Testing eleven moments of four fermion modes

The c are fermion operators, and n = c†c. Does any state have these means?
  (a) ⟨n₁⟩ = 0.45, ⟨n₂⟩ = 0.15, ⟨n₄⟩ = 0.7, ⟨n₁n₃⟩ = 0.2, ⟨n₁n₄⟩ = 0.1, ⟨n₂n₄⟩ = 0.05, ⟨c†₂c₄⟩ = −0.25, ⟨n₂c†₁c₃⟩ = −0.05, ⟨n₂c†₁c₄⟩ = 0.05, ⟨n₄c†₁c₂⟩ = 0.1, ⟨c†₁c†₂c₄c₃⟩ = 0.35
  (b) ⟨n₁⟩ = 0.8, ⟨n₂⟩ = 0.5, ⟨n₄⟩ = 0.3, ⟨n₁n₃⟩ = 0.4, ⟨n₁n₄⟩ = 0, ⟨n₂n₄⟩ = 0, ⟨c†₂c₄⟩ = −0.1, ⟨n₂c†₁c₃⟩ = −0.2, ⟨n₂c†₁c₄⟩ = 0.3, ⟨n₄c†₁c₂⟩ = 0.2, ⟨c†₁c†₂c₄c₃⟩ = 0.2
  (c) ⟨n₁⟩ = 0.5, ⟨n₂⟩ = 0.5, ⟨n₄⟩ = 0.5, ⟨n₁n₃⟩ = 0.05, ⟨n₁n₄⟩ = 0.45, ⟨n₂n₄⟩ = 0.05, ⟨c†₂c₄⟩ = 0, ⟨n₂c†₁c₃⟩ = −0.1, ⟨n₂c†₁c₄⟩ = 0, ⟨n₄c†₁c₂⟩ = 0.15, ⟨c†₁c†₂c₄c₃⟩ = −0.3
  (d) ⟨n₁⟩ = 0.5, ⟨n₂⟩ = 0.6, ⟨n₄⟩ = 0.6, ⟨n₁n₃⟩ = 0, ⟨n₁n₄⟩ = 0.2, ⟨n₂n₄⟩ = 0.5, ⟨c†₂c₄⟩ = −0.2, ⟨n₂c†₁c₃⟩ = 0.1, ⟨n₂c†₁c₄⟩ = 0.1, ⟨n₄c†₁c₂⟩ = 0.2, ⟨c†₁c†₂c₄c₃⟩ = 0

(a) For A = x₁·c†₁c₄ + x₂·n₂ + x₃·c†₂c₄ + x₄·c†₃c₁ with real x, every state has ⟨A†A⟩ = xᵀMx ≥ 0 (the G condition). Here Mᵢⱼ is the real part of ⟨Oᵢ†Oⱼ⟩, for the operators O in A. The given means are real, so the adjoint of each operator has the same mean:
  M₁₁ = ⟨n₄⟩ − ⟨n₁n₄⟩; M₁₂ = ⟨n₂c†₁c₄⟩; M₁₃ = −⟨n₄c†₁c₂⟩; M₁₄ = 0
  M₂₂ = ⟨n₂⟩; M₂₃ = ⟨c†₂c₄⟩; M₂₄ = ⟨n₂c†₁c₃⟩
  M₃₃ = ⟨n₄⟩ − ⟨n₂n₄⟩; M₃₄ = ⟨c†₁c†₂c₄c₃⟩
  M₄₄ = ⟨n₁⟩ − ⟨n₁n₃⟩
With the given numbers, M = [[0.6, 0.05, −0.1, 0], [0.05, 0.15, −0.25, −0.05], [−0.1, −0.25, 0.65, 0.35], [0, −0.05, 0.35, 0.25]]. No principal 2 × 2 minor is negative. Completing squares,
  20xᵀMx = (1/5)(−x₂ + 7x₃ + 5x₄)² + (1/20)(−5x₁ − 9x₂ + 8x₃)² + (1/172)(43x₁ − 5x₂)² − (60/43)x₂².

The squared forms are independent, so a negative coefficient makes xᵀMx negative for some x, and no state has these means. For example, A = n₂ + c†₂c₄ − c†₃c₁ demands ⟨n₁⟩ + ⟨n₂⟩ + ⟨n₄⟩ + 2⟨c†₂c₄⟩ − ⟨n₁n₃⟩ − ⟨n₂n₄⟩ − 2⟨n₂c†₁c₃⟩ − 2⟨c†₁c†₂c₄c₃⟩ ≥ 0, but 0.45 + 0.15 + 0.7 + 2·(−0.25) − 0.2 − 0.05 − 2·(−0.05) − 2·0.35 = −0.05.

(b) With the given numbers, M = [[0.3, 0.3, −0.2, 0], [0.3, 0.5, −0.1, −0.2], [−0.2, −0.1, 0.3, 0.2], [0, −0.2, 0.2, 0.4]]. Completing squares,
  10xᵀMx = (−x₂ + x₃ + 2x₄)² + 2(−x₁ + x₃)² + (x₁ + 3x₂)² − 5x₂².

No state has these means: A = −n₂ + c†₁c₄ + c†₂c₄ − c†₃c₁ demands ⟨n₁⟩ + ⟨n₂⟩ + 2⟨n₄⟩ − 2⟨c†₂c₄⟩ − ⟨n₁n₃⟩ − ⟨n₁n₄⟩ − ⟨n₂n₄⟩ + 2⟨n₂c†₁c₃⟩ − 2⟨n₂c†₁c₄⟩ − 2⟨n₄c†₁c₂⟩ − 2⟨c†₁c†₂c₄c₃⟩ ≥ 0, but 0.8 + 0.5 + 2·0.3 − 2·(−0.1) − 0.4 + 2·(−0.2) − 2·0.3 − 2·0.2 − 2·0.2 = −0.1.

(c) With the given numbers, M = [[0.05, 0, −0.15, 0], [0, 0.5, 0, −0.1], [−0.15, 0, 0.45, −0.3], [0, −0.1, −0.3, 0.45]]. Completing squares,
  20xᵀMx = (x₁ − 3x₃)² + (2/5)(5x₂ − x₄)² + (1/215)(−30x₃ + 43x₄)² − (180/43)x₃².

No state has these means: A = 2c†₁c₄ + c†₂c₄ + c†₃c₁ demands ⟨n₁⟩ + 5⟨n₄⟩ − ⟨n₁n₃⟩ − 4⟨n₁n₄⟩ − ⟨n₂n₄⟩ − 4⟨n₄c†₁c₂⟩ + 2⟨c†₁c†₂c₄c₃⟩ ≥ 0, but 0.5 + 5·0.5 − 0.05 − 4·0.45 − 0.05 − 4·0.15 + 2·(−0.3) = −0.1.

(d) With the given numbers, M = [[0.4, 0.1, −0.2, 0], [0.1, 0.6, −0.2, 0.1], [−0.2, −0.2, 0.1, 0], [0, 0.1, 0, 0.5]]. Completing squares,
  10xᵀMx = (1/5)(x₂ + 5x₄)² + (−2x₁ − 2x₂ + x₃)² + (1/5)(−5x₁ + 3x₂)² − 5x₁².

No state has these means: A = n₂ + c†₁c₄ + 3c†₂c₄ demands ⟨n₂⟩ + 10⟨n₄⟩ + 6⟨c†₂c₄⟩ − ⟨n₁n₄⟩ − 9⟨n₂n₄⟩ + 2⟨n₂c†₁c₄⟩ − 6⟨n₄c†₁c₂⟩ ≥ 0, but 0.6 + 10·0.6 + 6·(−0.2) − 0.2 − 9·0.5 + 2·0.1 − 6·0.2 = −0.3.